Bound states of a network with six attractive vertices and one lead

The wires are AB, CD, FG, FI, HJ, IL of length 1; AC, BL, CE, CJ, EF, EH, IK, KM of length 2. A half-infinite lead starts at L. A continuous ψ has the energy ∫ψ′² + Σαψ(vertex)², with α = −1 at A, J and K; α = −1/2 at C, F and H; α = 0 at D, E and M; α = 1 at I; α = 2 at B; α = 3 at G and L. Count the levels λ = −κ² below the continuum, and bound them.

Bounds on λ and κ are rounded outwards (lower ones down, upper ones up), and for the supersolution κ coth κℓ is rounded down and κ/sinh κℓ up. Percentages and factors come from the printed bounds, and are rounded up.

For given vertex values, named after the vertices, the least energy is approached with ψ linear on the wires and nearly constant on the leads:

A²/2 + 7B²/2 + 2C² + D² + 3E²/2 + 2F² + 4G² + H² + 7I²/2 + J²/2 + 9L²/2 + M²/2 − 2AB − AC − BL − 2CD − CE − CJ − EF − EH − 2FG − 2FI − 2HJ − IK − 2IL − KM
= (D − C)² + 4(G − F/4)² + (1/2)(M − K)² − (1/2)(K + I)² + (1/2)(A − 2B − C)² + (3/2)(B − 2C/3 − L/3)² + (7/4)(F − 2E/7 − 4I/7)² + (H − E/2 − J)² + (24/7)(I − E/12 − 7L/24)² − (1/2)(J + C + E)² + (1/3)(C − L)² + (19/12)(E − L/19)² + (563/152)L².

With two negative squares, there are exactly two negative levels.

Cutting every wire at its midpoint lowers all levels, and forcing ψ = 0 at a vertex's neighbours raises the lowest. Either way, each attractive vertex is left at the centre of a star, whose κ solves one equation.

vertex | cut star | pinned star
A, J | κ[tanh(κ/2) + tanh(κ)] = 1, κ ≤ 0.888 | unbound: Σ1/ℓ = 3/2 ≥ 1
C | κ[tanh(κ/2) + 3 tanh(κ)] = 1/2, κ ≤ 0.387 | unbound: Σ1/ℓ = 5/2 ≥ 1/2
F | κ[2 tanh(κ/2) + tanh(κ)] = 1/2, κ ≤ 0.514 | unbound: Σ1/ℓ = 5/2 ≥ 1/2
H | κ[tanh(κ/2) + tanh(κ)] = 1/2, κ ≤ 0.602 | unbound: Σ1/ℓ = 3/2 ≥ 1/2
K | κ[2 tanh(κ)] = 1, κ ≤ 0.772 | unbound: Σ1/ℓ = 1 ≥ 1

So λ₁ ≥ −0.789. No pinned star binds, though the network does.

For given vertex values, the least energy plus κ²∫ψ² is a quadratic form. Its matrix Q has the diagonal α + κ×(leads) + Σκ coth κℓ and the off-diagonals −κ/sinh κℓ. At κ = 0.61, (κ coth κℓ, κ/sinh κℓ) is (1.121, 0.941) for ℓ = 1; (0.726, 0.395) for ℓ = 2. Rounded down and applied to (10, 3, 14, 12, 10, 3, 1, 38, 2, 50, 5, 1, 3), Q gives

A: 0.847×10 − 0.941×3 − 0.395×14 = 0.117
B: 3.847×3 − 0.941×10 − 0.395×1 = 1.736
C: 2.799×14 − 0.395×(10 + 10 + 50) − 0.941×12 = 0.244
D: 1.121×12 − 0.941×14 = 0.278
E: 2.178×10 − 0.395×(14 + 3 + 38) = 0.055
F: 2.468×3 − 0.395×10 − 0.941×(1 + 2) = 0.631
G: 4.121×1 − 0.941×3 = 1.298
H: 1.347×38 − 0.395×10 − 0.941×50 = 0.186
I: 3.968×2 − 0.941×(3 + 1) − 0.395×5 = 2.197
J: 0.847×50 − 0.395×14 − 0.941×38 = 1.062
K: 0.452×5 − 0.395×(2 + 3) = 0.285
L: 5.457×1 − 0.395×3 − 0.941×2 = 2.39
M: 0.726×3 − 0.395×5 = 0.203

Such a positive vector with no negative row (a supersolution) makes Q positive semidefinite, so λ₁ ≥ −0.3721. In general Q has one negative pivot for each level below −κ². Take the pivots from A to M.

At κ = 0.598 they are 0.835, 2.77, 2.51, 0.762, 2.06, 2.37, 3.74, 1.26, 3.54, 0.0015, 0.383, 4.57, 0.297, and at 0.597 the negative one is J's −0.0011, so −0.3577 ≤ λ₁ ≤ −0.3564.
At κ = 0.511 they are 0.749, 2.52, 2.22, 0.672, 1.86, 2.24, 3.68, 1.15, 3.38, −0.243, 0.273, 4.87, 0.0032, and at 0.51 the negative ones are J's −0.25 and M's −0.0014, so −0.2612 ≤ λ₂ ≤ −0.2601.

Against those upper bounds, κ² of the deepest cut stars overstates the binding energies by at most a factor of 2.3 and a factor of 3.1, and the supersolution, with κ set just above the numerical ground state's, overstates the first by at most 4.5%.